3-state Potts model on the square lattice, with J₁, J₂, J₃, J₅ and J₆

The infinite square lattice consists of the integer points (x, y), with metric R² = x² + y². Each site has one of 3 colours s, and H = Σ J δ(sᵢ, sⱼ), counting each pair once, with couplings labelled by symmetry class.

class | R² | example | pairs per site
1 | 1 | (0,0) to (1,0) | 2
2 | 2 | (0,0) to (1,1) | 2
3 | 4 | (0,0) to (2,0) | 2
5 | 8 | (0,0) to (2,2) | 2
6 | 9 | (0,0) to (3,0) | 2

Bound the ground-state energy per site, E₀, for (J₁, J₂, J₃, J₅, J₆) = (12, −6, 3, 1, 1), (4, 3, −1, 2, 1) and (−5, 5, 4, 4, 4).

With spatial averages P = ⟨δ(sᵢ, sⱼ)⟩, the energy per site is E = 2J₁P₁ + 2J₂P₂ + 2J₃P₃ + 2J₅P₅ + 2J₆P₆. An inequality that holds in every state of a small cluster can be averaged over all the cluster's symmetry images. That makes it a linear constraint on these moments in any configuration, periodic or not. Below, a, b, c, … are the values on a cluster's sites, in order, and brackets give the classes of their pairs. Each step adds a constraint that the last optimum violates, and minimizes E again. The steps were picked from a wider search, with the final certificate known.

For (12, −6, 3, 1, 1), E = 24P₁ − 12P₂ + 6P₃ + 2P₅ + 2P₆. Term by term, E ≥ −12 at the moments (P₁, P₂, P₃, P₅, P₆) = (0, 1, 0, 0, 0).
On the right triangle a (0,0), b (2,0), c (1,1) [ac, bc in class 2; ab in 3], weights 1, 1, −1 give ⟨Σ N²⟩ = 3 − 4P₂ + 2P₃ ≥ 1, or L₁ = 1 − 2P₂ + P₃ ≥ 0. Here N is the total weight of the sites of one colour, and 3 integers with a given sum have the least Σ N² when as equal as possible. It was −1 at the last optimum; now linear programming gives E ≥ −6 at (0, 1, 1, 0, 0).
On the straight row a (0,0), b (1,1), c (2,2) [ab, bc in 2; ac in 5], weights 1, −1, 1 give ⟨Σ N²⟩ = 3 − 4P₂ + 2P₅ ≥ 1, or L₂ = 1 − 2P₂ + P₅ ≥ 0. It was −1, but (0, 1/2, 0, 0, 0) still reaches −6.
On the straight row a (−1,0), b (0,0), c (1,0), d (2,0) [ab, bc, cd in 1; ac, bd in 3; ad in 6], unit weights give ⟨Σ N²⟩ = 4 + 6P₁ + 4P₃ + 2P₆ ≥ 4+1+1, or L₃ = −1 + 3P₁ + 2P₃ + P₆ ≥ 0. It was −1; now E ≥ −5 at (0, 3/4, 1/2, 1/2, 0).
On the rectangle a (0,0), b (3,0), c (0,1), d (3,1) [ac, bd in 1; ab, cd in 6; ad, bc in a further class 7, with R² = 10], unit weights give ⟨Σ N²⟩ = 4 + 4P₁ + 4P₆ + 4P₇ ≥ 4+1+1, or −1 + 2P₁ + 2P₆ + 2P₇ ≥ 0. On a (0,0), b (2,0), c (−1,1), d (1,1), e (0,2) [ac, ad, bd, ce, de in 2; ab, ae, cd in 3; be in 5; bc in 7], weights 1, 1, −1, −1, 1 give ⟨Σ N²⟩ = 5 − 10P₂ + 6P₃ + 2P₅ − 2P₇ ≥ 1, or 2 − 5P₂ + 3P₃ + P₅ − P₇ ≥ 0. Adding these two with weights 1 and 2 cancels P₇ and leaves L₄ = 3 + 2P₁ − 10P₂ + 6P₃ + 2P₅ + 2P₆ ≥ 0. It was −1/2; now E ≥ −14/3 at (0, 5/6, 2/3, 2/3, 0).
The certificate is E + 14/3 = 2L₁ + (2/3)L₂ + (2/3)L₄ + (68/3)P₁ + (2/3)P₆, in which no term is negative. From above, a search of periodic cells suggests colour 1 where x − y ≡ 0, 2, 4 mod 9; colour 2 for 3, 5, 7; otherwise colour 3 (9-site cell). Per cell 0 of 18, 15 of 18, 12 of 18, 12 of 18 and 0 of 18 pairs are alike, which matches the optimum, so E₀ = −14/3.
Relative to the ordering energy (a uniformly random configuration’s energy minus this one’s), 22/3 + 14/3 = 12, the gap went 61%, 11%, 11%, 2.8%, 0, and dropping one constraint reopens it to 2.8% (L₁), 2.8% (L₂) or 2.8% (L₄). For general couplings the multipliers are −2J₂ − 2J₃ − 4J₅ on L₁, (2J₅ − 2J₂ − 4J₃)/3 on L₂, (J₂ + 2J₃ + 2J₅)/3 on L₄, (6J₁ − 2J₂ − 4J₃ − 4J₅)/3 on P₁ and (6J₆ − 2J₂ − 4J₃ − 4J₅)/3 on P₆. Varying J₃ alone, the proof holds for 2 ≤ J₃ ≤ 7/2. Below 2 the structure is beaten by colour 1 where x + y ≡ 0 mod 2; otherwise colour 2 (2-site √2×√2 cell), with moments (0, 1, 1, 1, 0). Above 7/2 it is beaten by colour 1 where x − y ≡ 0, 2 mod 7; colour 2 for 4, 6; otherwise colour 3 (7-site cell), with moments (0, 11/14, 4/7, 4/7, 1/7).

For (4, 3, −1, 2, 1), E = 8P₁ + 6P₂ − 2P₃ + 4P₅ + 2P₆. With L₁ to L₄, E ≥ −2 at (0, 0, 1, 0, 0).
On (0,0), (2,0), (0,2) [ab, ac in 3; bc in 5], weights −1, 1, 1 give ⟨Σ N²⟩ = 3 − 4P₃ + 2P₅ ≥ 1, or L₅ = 1 − 2P₃ + P₅ ≥ 0. It was −1; now E ≥ −1 at (0, 0, 1/2, 0, 0).
On the square a (0,0), b (1,0), c (0,1), d (1,1) [ab, ac, bd, cd in 1; ad, bc in 2], unit weights give ⟨Σ N²⟩ = 4 + 8P₁ + 4P₂ ≥ 4+1+1, or L₆ = −1 + 4P₁ + 2P₂ ≥ 0. It was −1; now E ≥ 1 at (1/4, 0, 1/2, 0, 0).
The certificate is E − 1 = L₅ + 2L₆ + 2P₂ + 3P₅ + 2P₆. Take colour 1 where 3x + y ≡ 0, 1 mod 6; colour 2 for 4, 5; otherwise colour 3 (6-site cell). Per cell 3 of 12, 0 of 12, 6 of 12, 0 of 12 and 0 of 12 pairs are alike, which matches the optimum, so E₀ = 1.
Relative to the ordering energy, 6 − 1 = 5, the gap went 60%, 40%, 0, and dropping one constraint reopens it to 20% (L₅) or 40% (L₆). The simpler choice of colour 1 at (0,0); colour 2 at (1,1); otherwise colour 3, with periods (2,0), (0,2) (4-site 2×2 cell) has moments (0, 1/2, 1, 1, 0), so the certificate's nonzero terms are P₂ = 1/2 and P₅ = 1, and it lies 2·(1/2) + 3·1 = 4 above the lower bound.

For (−5, 5, 4, 4, 4), E = −10P₁ + 10P₂ + 8P₃ + 8P₅ + 8P₆. With L₁ to L₆, E ≥ −10 at (1, 0, 0, 0, 0).
On (0,0), (1,0), (0,1) [ab, ac in 1; bc in 2], weights −1, 1, 1 give ⟨Σ N²⟩ = 3 − 4P₁ + 2P₂ ≥ 1, or L₇ = 1 − 2P₁ + P₂ ≥ 0. It was −1; now E ≥ −5 at (1/2, 0, 0, 0, 0).
On the square a (0,0), b (2,0), c (0,2), d (2,2) [ab, ac, bd, cd in 3; ad, bc in 5], unit weights give ⟨Σ N²⟩ = 4 + 8P₃ + 4P₅ ≥ 4+1+1, or L₈ = −1 + 4P₃ + 2P₅ ≥ 0. It was −1; now E ≥ −3 at (1/2, 0, 1/4, 0, 0).
On a (0,0), b (2,0), c (1,1), d (0,2) [ac, bc, cd in 2; ab, ad in 3; bd in 5], unit weights give ⟨Σ N²⟩ = 4 + 6P₂ + 4P₃ + 2P₅ ≥ 4+1+1, or L₉ = −1 + 3P₂ + 2P₃ + P₅ ≥ 0. It was −1/2; now E ≥ −13/6 at (7/12, 1/6, 1/4, 0, 0).
On a (−1,0), b (0,0), c (1,0), d (0,1) [ab, bc, bd in 1; ad, cd in 2; ac in 3], weights 1, −1, 1, 1 give ⟨Σ N²⟩ = 4 − 6P₁ + 4P₂ + 2P₃ ≥ 1+1, or L₁₀ = 1 − 3P₁ + 2P₂ + P₃ ≥ 0. It was −1/6; now E ≥ −29/18 at (19/36, 1/6, 1/4, 0, 0).
On a (0,−2), b (−2,0), c (1,0), d (0,1) [cd in 2; ac, bd in a further class 4, with R² = 5; ab in 5; ad, bc in 6], unit weights give ⟨Σ N²⟩ = 4 + 2P₂ + 2P₅ + 4P₆ + 4P₄ ≥ 4+1+1, or −1 + P₂ + P₅ + 2P₆ + 2P₄ ≥ 0. On a (0,0), b (1,0), c (2,0), d (1,1), e (0,2), f (2,2) [ab, bc, bd in 1; ad, cd, de, df in 2; ac, ae, cf, ef in 3; be, bf in 4; af, ce in 5], weights 1, −1, 1, 1, 1, 1 give ⟨Σ N²⟩ = 6 − 6P₁ + 8P₂ + 8P₃ + 4P₅ − 4P₄ ≥ 4+1+1, or −3P₁ + 4P₂ + 4P₃ + 2P₅ − 2P₄ ≥ 0. Adding these two cancels P₄ and leaves L₁₁ = −1 − 3P₁ + 5P₂ + 4P₃ + 3P₅ + 2P₆ ≥ 0. It was −3/4; now E ≥ −7/9 at (25/36, 5/12, 1/4, 0, 0).
On a (0,−1), b (1,−1), c (−1,0), d (0,0), e (1,0), f (2,0), g (−1,1), k (0,1), l (1,1), m (2,1), o (0,2), p (1,2), with [ab] for δ(a, b), add these lines, whose means follow the arrows:
  −2([ab] + [ad] + [be] + [cd] + [cg] + [ef] + [fm] + [gk] + [ko] + [lm] + [lp] + [op]) − 4([de] + [dk] + [el] + [kl]) → −40P₁
  4([dl] + [ek]) + 3([ac] + [bf] + [go] + [mp]) + 2([ae] + [bd] + [ck] + [dg] + [em] + [fl] + [kp] + [lo]) → 36P₂
  2([ak] + [bl] + [ce] + [df] + [do] + [ep] + [gl] + [km]) → 16P₃
  5([am] + [bg] + [cp] + [fo]) → 20P₅
  6([ao] + [bp] + [cf] + [gm]) → 24P₆
  2([af] + [ag] + [bc] + [bm] + [co] + [fp] + [gp] + [mo]) − 2([al] + [bk] + [cl] + [dm] + [dp] + [eg] + [eo] + [fk]) → 0, in class 4
Over 3¹² states the least sum is −4, so L₁₂ = 1 − 10P₁ + 9P₂ + 4P₃ + 5P₅ + 6P₆ ≥ 0. It was −43/36; now E ≥ 6/23 at (10/23, 6/23, 1/4, 0, 0).
On a (1,−1), b (0,0), c (1,0), d (2,0), e (−1,1), f (0,1), g (2,1), k (3,1), l (0,2), m (1,2), o (2,2), p (1,3), add:
  −2([bc] + [bf] + [cd] + [dg] + [fl] + [go] + [lm] + [mo]) → −16P₁
  3([cf] + [cg] + [fm] + [gm]) → 12P₂
  4([bd] + [bl] + [do] + [lo]) + 2([cm] + [fg]) → 20P₃
  4([bo] + [dl]) + 3([ae] + [ak] + [ep] + [kp]) → 20P₅
  5([am] + [cp] + [eg] + [fk]) → 20P₆
  2([af] + [ag] + [ce] + [ck] + [em] + [fp] + [gp] + [km]) − 2([bg] + [bm] + [cl] + [co] + [df] + [dm] + [fo] + [gl]) → 0, in class 4
Over 3¹² states the least sum is 2, so L₁₃ = −1 − 8P₁ + 6P₂ + 10P₃ + 10P₅ + 10P₆ ≥ 0. It was −19/46; now E ≥ 2/5 at (2/5, 1/5, 3/10, 0, 0).
On a cluster of 12 sites, optimized weights (not listed), checked on all 3¹² states, give L₁₄ = 6 − 64P₁ + 65P₂ + 20P₃ + 36P₅ + 40P₆ ≥ 0. It was −3/5; now E ≥ 428/1061 at (452/1061, 232/1061, 543/2122, 57/1061, 0).
The certificate is E − 428/1061 = (634/1061)L₁₁ + (538/1061)L₁₂ + (368/1061)L₁₃ + (6/1061)L₁₄ + (72/1061)P₆. Take colour 1 where 5x + 2y ≡ 0, 1, 2, 5, 10, 13, 18 mod 21; colour 2 for 3, 6, 11, 14, 15, 16, 19; otherwise colour 3 (21-site cell). Per cell 15 of 42, 9 of 42, 12 of 42, 0 of 42 and 0 of 42 pairs are alike, and the moments are (5/14, 3/14, 2/7, 0, 0), so 428/1061 ≤ E₀ ≤ 6/7. The gap, (634/1061)·(1/7) + (538/1061)·(1/2) + (368/1061)·(2/7) + (6/1061)·(39/14) = 3370/7427, comes from L₁₁ = 1/7, L₁₂ = 1/2, L₁₃ = 2/7 and L₁₄ = 39/14. The search did not close it.
Relative to the ordering energy, 8 − 6/7 = 50/7, the gap went 152%, 82%, 54%, 42%, 35%, 23%, 8.3%, 6.4%, 6.4%, and dropping one constraint widens it to 8.1% (L₁₁), 8.6% (L₁₂) or 8.3% (L₁₃). Dropping another loses only 0.048% (L₁₄) of that energy. The simpler choice of colour 1 where 2x − y ≡ 0, 1, 2 mod 9; colour 2 for 3, 4, 5; otherwise colour 3 (9-site cell) has moments (1/2, 1/3, 1/6, 1/6, 0), so the certificate's nonzero terms are L₁₁ = 1/3, L₁₂ = 1/2, L₁₃ = 1/3 and L₁₄ = 5, and it lies (634/1061)·(1/3) + (538/1061)·(1/2) + (368/1061)·(1/3) + (6/1061)·5 = 633/1061 above the lower bound.

The searches whose results were kept took 2 s.